Local energies of the spin-½ XXZ chain with a field along x

Each site n ∈ ℤ has a spin Sₙ of length ½ (ħ = 1), and

H = Σₙ [−(SˣₙSˣₙ₊₁ + SʸₙSʸₙ₊₁) − 0.25 SᶻₙSᶻₙ₊₁ − 1.5 Sˣₙ].

Bound the ground-state energy per site, e, by Barta's inequality with Jastrow functions.

Bounds are rounded outwards (lower ones down, upper ones and ⟨H⟩ up), but a fraction's decimal after ≈ is rounded to the nearest. Gaps come from the printed bounds.

No off-diagonal element in the z basis is positive. The ground state is then nonnegative, so for any ψ > 0, e is an average of the local energy Hψ/ψ per site over configurations, and at least its minimum.

For ψ = 1 the local energy is −0.8125 on the repeated pattern ↑, −1.1875 on ↑↓, −1.0625 on ↑↑↓ and −1 on ↑↑↑↓, and a search of all patterns finds nothing lower than −1.1875.

For ψ = Πₙ u^(2 SᶻₙSᶻₙ₊₁), lowering Sᶻₙ and raising Sᶻₙ₊₁ multiplies ψ by u^(−2Sᶻₙ₋₁ + 2Sᶻₙ₊₂); lowering Sᶻₙ, by u^(−2Sᶻₙ₋₁ − 2Sᶻₙ₊₁) (with the values before the move).

pattern | local energy | at u = 15/16
↑ | −0.0625 − 0.75u⁻² | −0.9158
↑↓ | 0.0625 − 1.25u² | −1.0361
↑↑↓ | −0.8125 − 0.25u² | −1.0322
↑↑↑↓ | −0.625 − 0.1875(u⁻² + u²) | −1.0031
↑↑↓↓ | −0.75 − 0.25u⁻² | −1.0344

Each piece of the local energy depends on at most four consecutive spins, so a configuration is a path through overlapping words, and the lowest is a cycle. The table shows a few, including the lowest from a search of them all, the pattern ↑↓, so e ≥ −1061/1024 ≈ −1.0361.

A matrix-product state of bond dimension 8 gives e ≤ −1.008911. Each row below optimizes one factor for every product of z components of its type and of even degree. The factors printed above were simplified, so a row of the same type can do better. A gap is the distance to −1.008911 as a fraction of |e| ≈ 1.008911.

products | factors | e ≥ | gap | some lowest patterns | ⟨H⟩ in ψ | time
pairs, distance ≤ 1 | 1 | −1.035 | 2.6% | ↑↓, ↑↑↓↓ | −1.0078 | 0.01 s
pairs, distance ≤ 2 | 2 | −1.0151 | 0.61% | ↑↓, ↑↑↓↓, ↑↑↑↓↓↓ | −1.00888 | 0.01 s
pairs, distance ≤ 3 | 3 | −1.0101 | 0.12% | ↑↓, ↑↑↑↓↓↓, ↑↑↑↑↓↓↓↓ | −1.00891 | 0.02 s
pairs, distance ≤ 4 | 4 | −1.00964 | 0.072% | ↑, ↑↓, ↑↑↓↓ | −1.00891 | 0.03 s
pairs, distance ≤ 5 | 5 | −1.00957 | 0.065% | ↑, ↑↓, ↑↑↓↓ | −1.00891 | 0.05 s
pairs, distance ≤ 6 | 6 | −1.00957 | 0.065% | ↑, ↑↓, ↑↑↓↓ | not computed | 0.2 s
degree ≤ 4, distance ≤ 5 | 15 | −1.008960 | 0.0049% | ↑, ↑↓, ↑↑↓↓ | −1.008911 | 0.2 s
degree ≤ 4, distance ≤ 6 | 26 | −1.008924 | 0.0013% | ↑↓, ↑↑↑↓, ↑↑↓↓ | not computed | 0.9 s

So local energies and that state give −1.008924 ≤ e ≤ −1.008911. The lower bound comes from the optimized factors of the row “degree ≤ 4, distance ≤ 6”, by a separate certificate that is not printed. For comparison, locally translation-invariant density matrices on six spins give e ≥ −1.008917 (0.2 s). Altogether, with those density matrices, −1.008917 ≤ e ≤ −1.008911.